# Squares that vanish on the high-spin state: the three half-filled orbitals of CrH₂⁺ with its Cr–H2 and Cr–H3 bonds stretched to 4.25 Å, taken as a quartet

CrH₂⁺, bent to 120°, with its Cr–H2 and Cr–H3 bonds stretched from 1.65 to 4.25 Å. It lies in the yz plane. We keep 3 electrons in 3 localized ROHF/def2-SVP orbitals of the quartet, and freeze the other 22. Half filled in the mean field: 1 = dxy(Cr), 2 = dxz(Cr), 3 = d(Cr).

H = Σ h_pq E_pq + ½ Σ (pq|rs) (E_pq E_rs − δ_qr E_ps), where E_pq = a†_p↑ a_q↑ + a†_p↓ a_q↓. It is defined by these rounded integrals, in millihartree, with h_pq = h_qp and (pq|rs) = (qp|rs) = (rs|pq). Any others are zero.
h11 = −1980, h22 = −1980, h33 = −2000
(11|11) = 749, (11|22) = 692, (11|33) = 708, (22|22) = 749, (22|33) = 708, (33|33) = 748
(12|12) = 28, (13|13) = 21, (23|23) = 21

Proved bounds are rounded outwards. Means, estimates and other approximate numbers below are rounded one at a time, so a list of them can miss its exact total in the last digit, and one that shows as zero may just be small.

The determinant |↑↑↑⟩, with every spin up, is the only one with its spin, so it is an exact eigenstate. Its energy is E₀ = −1980 − 1980 − 2000 + 692 + 708 + 708 − 28 − 21 − 21 = −3922. Is it the lowest state of 3 electrons, and by how much? The aim is to decide that by writing H − E₀ as a sum of squares |A|² = A†A with nothing left over.

Diagonalizing in floating point finds no lower state, so try to prove that there is none.

## Which squares can appear

The squares must add up to zero in this state, so each A must annihilate it. Write E12 for E_pq with p = 1 and q = 2, n1 = E11 and T12 = E12 + E21. The state has no singlet pair to remove and no room to add one, so P_pp = a_p↓ a_p↑ and P_pq = a_q↓ a_p↑ + a_p↓ a_q↑ annihilate it, and so do their adjoints. No electron can move either, so E_pq − δ_pq annihilates it too. Operators that remove a triplet pair don't, so the repulsion of triplet pairs has to be disposed of in some other way. Between the pairs pq and rs it is (pr|qs) − (ps|qr), with the lower triangle
12: 664
13: 0, 687
23: 0, 0, 687

## Cancelling the triplet repulsion

Each electron has two partners, so for any symmetric matrix λ we may subtract λ(1) + λ(2) from the repulsion of every pair if we add 2 λ to h. With three orbitals, λ has just as many elements as the triplet matrix, and cancels it exactly. The diagonal needs λ_pp + λ_qq = (pp|qq) − (pq|pq), and the rest λ_pq = (pq|rr) − (pr|rq), where r is the third orbital:
λ11 = 332, λ22 = 332, λ33 = 355

What remains is H − E₀ = Σ M_xy P_x†P_y + f. Between the pairs pq and rs, M is half of (pr|qs) + (ps|qr) for the shifted repulsion:
P11: 85
P22: 28, 85
P33: 21, 21, 38
P12: 0, 0, 0, 28
P13: 0, 0, 0, 0, 21
P23: 0, 0, 0, 0, 0, 21
The one-electron part f vanishes in the high-spin state. With its highest level taken as zero, it is
f = 52 − 26 n1 − 26 n2

## Paying for the one-electron part

Let N_s = Σ |P_pp|² + ½ Σ_{p<q} |P_pq|² count the singlet pairs. It equals (3.75 − S(S + 1))/2 for total spin S, and so does the same sum for the adjoints. Call the margin of a matrix the largest γ for which its quadratic form is still a sum of squares after subtracting γ N_s. It is the lowest eigenvalue between normalized pairs, which we round down and check exactly. M has the margin 27.6, but f favours pairing the electrons in its lowest eigenvectors, and has to be paid for first.

The squares of the adjoints supply one-electron terms. For different p, q and r,
P_pp P_pp† − P_pp† P_pp = 1 − n_p
P_pq P_pq† − P_pq† P_pq = 2 − n_p − n_q
P_pq P_pp† − P_pp† P_pq = −E_pq
P_rq P_rp† − P_rp† P_rq = −E_pq
So look for a symmetric Q with Σ Q_xy (P_y P_x† − P_x† P_y) = f, up to a multiple of the fixed number of electrons. Then what remains is Σ Q_xy P_y P_x† + Σ (M − Q)_xy P_x†P_y. The simplest solution pays for each level with its own P_pp, and for each hop with the P_pp of the lower of its two orbitals:
Q(P11, P11) = 26, Q(P22, P22) = 26
Q has the margin 0 and M − Q has 24, so H − E₀ ≥ 24 N_s.

There are more unknowns than equations, so the other pairs can share the load. A numerical search for the largest total margin reaches about 27.7 (computed, not proved), and its rounded Q is
Q(P11, P11) = 14, Q(P22, P22) = 14, Q(P33, P33) = 2, Q(P12, P12) = 14, Q(P11, P33) = 3, Q(P22, P33) = 3
Q has the margin 0 and M − Q has 27, so H − E₀ ≥ 27 N_s.

## Result

So it is proved that the multiplet with S = 3/2 is the only ground state of this Hamiltonian, as Hund's first rule would suggest, with the energy −3922 exactly, and that every other spin lies above it by at least the amount in the table. Only these orbitals take part, and they were optimized for one spin, so this doesn't settle the molecule's own spin.
The last column comes from diagonalizing in floating point, and isn't part of the proof.

| S | N_s | lower bound on its energy minus E₀ | computed |
| --- | --- | --- | --- |
| 1/2 | 1.5 | 40.5 | 63.0 |

# The same method for the three half-filled orbitals of ScH(CO)⁻ with its Sc–H bond stretched to 2.95 Å, taken as a quartet

ScH(CO)⁻, linear at the metal, with its Sc–H bond stretched from 1.78 to 2.95 Å. It lies along z. Bond lengths in Å: Sc–C 2.02; C–O 1.15. We keep 3 electrons in 3 localized ROHF/def2-SVP orbitals of the quartet, and freeze the other 34. Half filled in the mean field: 1 = sd(Sc), 2 = dyz(Sc) − py(C) + py(O), 3 = dxz(Sc) − px(C) + px(O).

H = Σ h_pq E_pq + ½ Σ (pq|rs) (E_pq E_rs − δ_qr E_ps), where E_pq = a†_p↑ a_q↑ + a†_p↓ a_q↓. It is defined by these rounded integrals, in millihartree, with h_pq = h_qp and (pq|rs) = (qp|rs) = (rs|pq). Any others are zero.
h11 = −541, h22 = −621, h33 = −621
(11|11) = 260, (11|22) = 255, (11|33) = 255, (22|22) = 345, (22|33) = 320, (33|33) = 345
(12|12) = 15, (13|13) = 15, (23|23) = 13

The determinant |↑↑↑⟩, with every spin up, is the only one with its spin, so it is an exact eigenstate. Its energy is E₀ = −541 − 621 − 621 + 255 + 255 + 320 − 15 − 15 − 13 = −996. Is it the lowest state of 3 electrons, and by how much? The aim is to decide that by writing H − E₀ as a sum of squares |A|² = A†A with nothing left over.

Diagonalizing in floating point finds no lower state, so try to prove that there is none.

## Which squares can appear

The state has no singlet pair to remove and no room to add one, so P_pp = a_p↓ a_p↑ and P_pq = a_q↓ a_p↑ + a_p↓ a_q↑ annihilate it, and so do their adjoints. Operators that remove a triplet pair don't, so the repulsion of triplet pairs has to be disposed of in some other way. Between the pairs pq and rs it is (pr|qs) − (ps|qr), with the lower triangle
12: 240
13: 0, 240
23: 0, 0, 307

## Cancelling the triplet repulsion

Each electron has two partners, so for any symmetric matrix λ we may subtract λ(1) + λ(2) from the repulsion of every pair if we add 2 λ to h. The diagonal needs λ_pp + λ_qq = (pp|qq) − (pq|pq), and the rest λ_pq = (pq|rr) − (pr|rq), where r is the third orbital:
λ11 = 86.5, λ22 = 153.5, λ33 = 153.5

What remains is H − E₀ = Σ M_xy P_x†P_y + f. Between the pairs pq and rs, M is half of (pr|qs) + (ps|qr) for the shifted repulsion:
P11: 87
P22: 15, 38
P33: 15, 13, 38
P12: 0, 0, 0, 15
P13: 0, 0, 0, 0, 15
P23: 0, 0, 0, 0, 0, 13
The one-electron part f vanishes in the high-spin state. With its highest level taken as zero, it is
f = 54 − 54 n1

## Paying for the one-electron part

Let N_s = Σ |P_pp|² + ½ Σ_{p<q} |P_pq|² count the singlet pairs. It equals (3.75 − S(S + 1))/2 for total spin S, and so does the same sum for the adjoints. M has the margin 25, but f favours pairing the electrons in its lowest eigenvectors, and has to be paid for first.

The simplest solution pays for each level with its own P_pp, and for each hop with the P_pp of the lower of its two orbitals:
Q(P11, P11) = 54
Q has the margin 0 and M − Q has 18.9, so H − E₀ ≥ 18.9 N_s.

A numerical search for the largest total margin reaches about 25.0 (computed, not proved), and its rounded Q is
Q(P11, P11) = 52, Q(P12, P12) = 2, Q(P13, P13) = 2, Q(P11, P22) = 4, Q(P11, P33) = 4
Q has the margin −0.7 and M − Q has 25, so H − E₀ ≥ 24.3 N_s.

## Result

So it is proved that the multiplet with S = 3/2 is the only ground state of this Hamiltonian, as Hund's first rule would suggest, with the energy −996 exactly, and that every other spin lies above it by at least the amount in the table. Only these orbitals take part, and they were optimized for one spin, so this doesn't settle the molecule's own spin.
The last column comes from diagonalizing in floating point, and isn't part of the proof.

| S | N_s | lower bound on its energy minus E₀ | computed |
| --- | --- | --- | --- |
| 1/2 | 1.5 | 36.45 | 40.0 |

# The same method for the two half-filled orbitals of triplet ethenethiol with its H4–C1–C2–S dihedral at 130°

Triplet ethenethiol (C₂H₄S, SMILES C=CS, with its heavy atoms numbered from the left), turned about its C1–C2 bond so that the dihedral H4–C1–C2–S is 130° (from 90°). Bond lengths in Å: C1–H4, C1–H5 1.08. We keep 2 electrons in 2 localized ROHF/6-31G* orbitals of the triplet, and freeze the other 30. Half filled in the mean field: 1 = p(C1), 2 = p(C2).

H = Σ h_pq E_pq + ½ Σ (pq|rs) (E_pq E_rs − δ_qr E_ps), where E_pq = a†_p↑ a_q↑ + a†_p↓ a_q↓. It is defined by these rounded integrals, in millihartree, with h_pq = h_qp and (pq|rs) = (qp|rs) = (rs|pq). Any others are zero.
h11 = −671, h22 = −646, h12 = −51
(11|11) = 535, (11|22) = 294, (22|22) = 517
(12|12) = 2
(11|12) = 2, (22|12) = 2

The determinant |↑↑⟩, with every spin up, is the only one with its spin, so it is an exact eigenstate. Its energy is E₀ = −671 − 646 + 294 − 2 = −1025. Is it the lowest state of 2 electrons, and by how much? The aim is to decide that by writing H − E₀ as a sum of squares |A|² = A†A with nothing left over.

Let E be the lowest energy. Diagonalizing in floating point puts it below E₀, so first prove that.

## A trial state

H is small enough to diagonalize numerically, so we use the ground state and its energy to choose a short trial state, allowing up to seven configurations and 26 determinants in all. For an upper bound, mix these configurations, where |↑↓⟩ means a†_1↑ a†_2↓ acting on the vacuum, and so on:
φ1 = |↑↓⟩ − |↓↑⟩
φ2 = |20⟩
φ3 = |02⟩
The determinant |↑↓⟩ has the energy −671 − 646 + 294 = −1023. By the Slater–Condon rules, the lower triangle of ⟨φi|H + 1023|φj⟩ is
φ1: 4
φ2: −98, 216
φ3: −98, 2, 248
Take ψ = 20 φ1 + 8 φ2 + 7 φ3. Then ⟨ψ|H + 1023|ψ⟩ = −31000 and ⟨ψ|ψ⟩ = 913, so E ≤ −1023 − 31000/913 ≤ −1056.9.

That is at least 31.9 below E₀, so the high-spin state isn't the ground state, and something must be left over. The same squares will then bound how much lower the other spins can be.

## Which squares can appear

The state has no singlet pair to remove and no room to add one, so P_pp = a_p↓ a_p↑ and P_pq = a_q↓ a_p↑ + a_p↓ a_q↑ annihilate it, and so do their adjoints. Operators that remove a triplet pair don't, so the repulsion of triplet pairs has to be disposed of in some other way. Between the pairs pq and rs it is (pr|qs) − (ps|qr), with the lower triangle
12: 292

## Cancelling the triplet repulsion

Each electron has one partner, so for any symmetric matrix λ we may subtract λ(1) + λ(2) from the repulsion of every pair if we add λ to h. With one triplet pair, half its repulsion on the diagonal of λ cancels it:
λ11 = 146, λ22 = 146

What remains is H − E₀ = Σ M_xy P_x†P_y + f. Between the pairs pq and rs, M is half of (pr|qs) + (ps|qr) for the shifted repulsion:
P11: 243
P22: 2, 225
P12: 2, 2, 2
The one-electron part f vanishes in the high-spin state. With its highest level taken as zero, it is
f = 25 − 25 n1 − 51 T12

## Paying for the one-electron part

Let N_s = Σ |P_pp|² + ½ Σ_{p<q} |P_pq|² count the singlet pairs. It equals (2 − S(S + 1))/2 for total spin S, and so does the same sum for the adjoints. M has the margin 3.9, but f favours pairing the electrons in its lowest eigenvectors, and has to be paid for first.

The simplest solution pays for each level with its own P_pp, and for each hop with the P_pp of the lower of its two orbitals:
Q(P11, P11) = 25, Q(P11, P12) = 51
Q has the margin −60.8 and M − Q has −16.6, so H − E₀ ≥ −77.4 N_s.

A numerical search for the largest total margin reaches about −32.0 (computed, not proved), and its rounded Q is
Q(P11, P11) = 83, Q(P22, P22) = 58, Q(P12, P12) = 9, Q(P11, P22) = 69, Q(P11, P12) = 28, Q(P22, P12) = 23
Q has the margin −0.8 and M − Q has −31.5, so H − E₀ ≥ −32.3 N_s.

## Result

So it is proved that the ground state of this Hamiltonian lies between 31.9 and 32.3 below the high-spin state, and that each spin obeys the bound in the table.
The last column comes from diagonalizing in floating point, and isn't part of the proof.

| S | N_s | lower bound on its energy minus E₀ | computed |
| --- | --- | --- | --- |
| 0 | 1 | −32.3 | −32.0 |